An acceptor in a cubic valence band under uniaxial strain

The Luttinger parameters are γ₁ = 1, γ₂ = 0.1 and γ₃ = 0.35. With spin-3/2 matrices J, in effective atomic units, H = 0.625p² − 0.1Σ_a p_a²J_a² − 0.35Σ_(a<b) p_ap_b(J_aJ_b + J_bJ_a) − 0.25J_z² − 1/r. Enclose E, the lowest level with F_z = L_z + J_z ≡ 1/2 mod 4 and odd parity, in the 3D continuum.

Bounds, including intermediate ones, are rounded outwards (lower ones down, upper ones up). Gaps and percentages come from the printed numbers.

The bands' inverse masses are 0.8 and 1.2 along [001], and 0.3 and 1.7 along [111]. At p = 0 the states J_z = 3/2, 1/2, −1/2, −3/2 have energies −0.5625, −0.0625, −0.0625 and −0.5625, so the lowest edge is E₀ = −0.5625. The kinetic energy is ½p·Gp for a 12×12 matrix G, whose symmetric choice has eigenvalues −0.08681 (×4), 1.037 (×4), 1.85 (×2) and 2.25 (×2). The momenta commute, so −0.38iε_abc J_c + 0.33iε_abc J_c³ can be added to G_ab for free, which makes them 0.2957 (×4), 0.3080 (×4), 1.80125 (×2) and 2.99125 (×2).

The kinetic energy is at least 0.1475p², and the sector's lowest Coulomb level has n = 2, so E ≥ −1/(2·0.295·2²) − 0.5625 ≥ −0.9863. From above, the trial function r e^(−λr) with nℓ, m, spin = 2p, −1, 3/2 has ⟨H⟩ = 0.52λ² − 0.5λ − 0.5625, and λ = 0.48 gives E ≤ −0.6826.

To prove E ≥ ε, show that H − ε has no negative eigenvalue. For a share t of the kinetic energy, write H − ε = [t(p² + λ²)/2 − 1/r] + W. The bracket is diagonal in the Sturmians, which are Coulomb functions with the common exponent λ and ⟨1/r⟩ = 1. Its entries are tλn − 1, with n = radial nodes + ℓ + 1, so only the first few are negative. W is a sum of squares ‖Xψ‖². Projecting each Xψ on a few Sturmians can only lower it, and leaves a finite matrix (Bazley–Fox).

Now every square is projected on n ≤ N + 1 and ℓ ≤ max ℓ + 1. The upper bound is Rayleigh–Ritz's on n ≤ N, with its own λ, and both are checked in interval arithmetic.
N | max ℓ | functions | λ | t | lower | upper | gap/binding | seconds, given λ
2 | 1 | 3 | 1.2 | 0.28 | −0.767 | −0.689 | 0.52 | 0.1
3 | 2 | 6 | 1.1 | 0.28 | −0.735 | −0.696 | 0.26 | 0.1
4 | 3 | 16 | 1.1 | 0.25 | −0.7205 | −0.7078 | 0.085 | 0.2
6 | 5 | 47 | 1.1 | 0.25 | −0.7141 | −0.71197 | 0.014 | 0.2
8 | 6 | 89 | 1.5 | 0.13 | −0.71303 | −0.71245 | 0.0039 | 0.2
11 | 7 | 212 | 1.5 | 0.13 | −0.712753 | −0.712664 | 5.9e-4 | 0.4
15 | 8 | 356 | 1.5 | 0.13 | −0.712713 | −0.712688 | 1.7e-4 | 0.8
19 | 9 | 690 | 2 | 0.075 | −0.7127004 | −0.7126971 | 2.2e-5 | 2
The binding energy obeys 0.1501971 ≤ E₀ − E ≤ 0.1502004, and relative gaps use its lower end. The earlier lower bound falls short of the best upper one by 182% (G's least eigenvalue).

At N = 11 and ε = −0.712753, W = ½p·(G − 0.13)p + diag(0.004003, 0.504003, 0.504003, 0.004003).

Keeping only the lowest angular momenta, at N = 11 and the same λ, with t searched afresh:
max ℓ | its weight in ψ at N = 19 (uncertified) | lower | upper
1 | 0.9720 | −0.769 | −0.697
3 | 0.0264 | −0.7154 | −0.7114
5 | 0.0016 | −0.71289 | −0.71256

The best Ritz function's moments (uncertified), with the first trial's in brackets, are ⟨1/r⟩ ≈ 0.374 (0.240), ⟨r⟩ ≈ 3.61 (5.21), ⟨p²⟩ ≈ 0.613 (0.230), ⟨J_z⟩ ≈ 1.39 (1.50) and ⟨J_z²⟩ ≈ 2.10 (2.25).

Varying the coefficient of J_z²:
coefficient of J_z² | E₀ | binding at least | at most
0 | 0 | 0.27357 | 0.27366
−0.125 | −9/32 | 0.18367 | 0.18373
−0.25 | −0.5625 | 0.15019 | 0.15021
−0.5 | −1.125 | 0.13314 | 0.13316
−1 | −2.25 | 0.12631 | 0.12632

The sector's lowest level of H + gJ_z² is concave in g, and its slope is the mean ⟨J_z²⟩. So the chords between lower bounds at ±g and E ≤ −0.7126971 enclose that mean.
g | lower at g | lower at −g | mean ≥ | ≤
0.07 | −0.5693612 | −0.8623300 | 2.047 | 2.138
0.007 | −0.6980092 | −0.7274520 | 2.0982 | 2.1079
0.0008 | −0.7110182 | −0.7143833 | 2.0986 | 2.1078